A lower bound from overlapping impurity models for an eight-site piece of the triangular lattice in the attractive Hubbard model

The sites, with one orbital each, lie on a triangular grid:

 1       2
   3   4   5
 6   7
       8

The 10 nearest-neighbour bonds are 3–4–5, 6–7–8, 1–3, 2–4, 2–5, 3–6, 3–7 and 4–7. The Hamiltonian is H = −Σ tᵢⱼhᵢⱼ + U Σ nᵢ↑nᵢ↓, where hᵢⱼ = Σσ (c†ᵢσ cⱼσ + h.c.) hops along a bond. The hopping tᵢⱼ is 0.3 on 3–7, and 1 on the other bonds, with U = −2.

We bound E₀, the lowest energy of this finite lattice model with nine electrons, by writing H as small impurity models plus free electrons.

Bounds are rounded outwards (lower ones down, upper ones up, after a tiny safety margin that can shift even round values). Gaps and their percentages come from the printed numbers.

The one-electron levels are −2.708, −1.500, −0.861, 0, 0.656, 1, 1.161 and 2.253, so nine free electrons leave an open shell, with one in the orbital at 0.656. The best determinant found gives −14.877 and a Lanczos vector of spin 1/2 over 3920 determinants gives E₀ ≤ −15.228. The difference, 0.351, serves as the correlation energy.

Let P be the spin-summed density matrix of free electrons at a temperature τ. For τ = 0.3, the best of seven tried for single sites, the chemical potential is 0.52 and the occupations, each rounded from its full value, are over 1.99 (×2), 1.98, 1.70, 0.77, 0.33, 0.21 and 0.01. In P, site i is tied to just one other orbital, its bath fᵢ ∝ Σ Pᵢⱼcⱼ over j ≠ i. Since −2n↑n↓ = −(n − 1)² − (n − 1), we take from H, for each site, the two-orbital piece −(nᵢ − 1)² − vΣσ(c†ᵢσfᵢσ + h.c.) + a(nᵢ − 1) + b(Σσ f†ᵢσfᵢσ − 1), with fᵢ normalized. What remains has no interaction, and the lowest energies of all the parts add up to a lower bound, although the fᵢ overlap. A piece's lowest energy is taken over all electron numbers. Below, fᵢ is row i of 100P, rounded and without its smallest entries, for the first of the equivalent sites; v, a and b are tuned; and the slack is the piece's mean in the symmetry-averaged trial state less its bound.

sites | fᵢ ∝ | v | a | b | energy ≥ | slack
1, 8 | 66c₃ − 21c₆ − 21c₇ + 13c₈ − 4c₂ − 4c₄ − 4c₅ | 0.36 | −0.31 | −0.12 | −1.4415 | 0.043
2, 5 | 62c₅ + 44c₄ − 8c₃ − 8c₆ − 8c₇ − 4c₁ − 4c₈ | 0.5 | −0.27 | −0.37 | −1.6401 | 0.123
3, 7 | 66c₁ + 45c₆ + 38c₄ − 21c₈ − 8c₂ − 8c₅ + 8c₇ | 0.58 | −0.25 | −0.36 | −1.7742 | 0.084
4 | 44c₂ + 44c₅ + 38c₃ + 38c₇ − 9c₆ − 4c₁ − 4c₈ | 0.66 | −0.45 | −0.46 | −1.9116 | 0.238
6 | 45c₃ + 45c₇ − 21c₁ − 21c₈ − 9c₄ − 8c₂ − 8c₅ | 0.34 | −0.24 | −0.13 | −1.3702 | 0.111

The 8 pieces add up to at least −12.9934. H's one-body matrix less theirs has eigenvalues e = −0.802, 0.465, 0.554, 0.662, 0.669, 0.674, 0.707 and 1.710, and the remainder is Σ e(n − 1) over those orbitals, plus (U/2)(9 − 8) = −1. With 9 electrons Σ e(n − 1) is at least −2.212, so E₀ ≥ −1 − 2.212 − 12.9934 = −16.2054. The 8 pieces' slacks add up to 0.849, which is 87% of the 0.9774 between this and the upper bound.

With P unrounded, τ sets how far the baths reach. A piece can also be a bond with its baths (orthogonalized to it and each other), any one-body terms and tuned shares of U. Each bound is found and verified in about 0.1 s for sites and 0.5 s for bonds, and gaps are shares of the correlation energy.

τ | neighbours' share of Σ Pᵢⱼ², i ≠ j | E₀ ≥ from 8 sites | gap | E₀ ≥ from 10 bonds | gap
0.1 | 85% | −16.274 | 298% | −15.778 | 157%
0.2 | 87% | −16.180 | 271% | −15.791 | 160%
0.3 | 91% | −16.159 | 265% | −15.805 | 164%
0.5 | 95% | −16.172 | 269% | −15.802 | 164%
0.7 | 97% | −16.209 | 279% | −15.792 | 161%
1 | 98% | −16.265 | 295% | −15.791 | 160%
2 | 99.7% | −16.351 | 320% | −15.813 | 167%

At τ = 0.1, the 15 connected triples with their baths (up to six orbitals, 22 s) give E₀ ≥ −15.592, a gap of 104%. Without baths, the bounds and gaps are −18.484 (928%) for sites, −17.228 (570%) for bonds, −16.418 (339%) for triples and −16.032 (229%) for connected sets of four. At best, −15.592 ≤ E₀ ≤ −15.228. At other U, the best of those temperatures give:

U | best determinant | E₀ ≤ | τ | E₀ ≥ from sites | gap | τ | E₀ ≥ from bonds | gap
−0.5 | −10.7952 | −10.8222 | 0.2 | −11.0788 | 950% | 0.1 | −10.9378 | 428%
−1 | −12.126 | −12.228 | 0.3 | −12.716 | 478% | 0.1 | −12.477 | 244%
−4 | −20.965 | −21.830 | 1 | −23.655 | 211% | 1 | −22.996 | 135%
−8 | −35.395 | −36.428 | 2 | −39.790 | 325% | 2 | −39.039 | 253%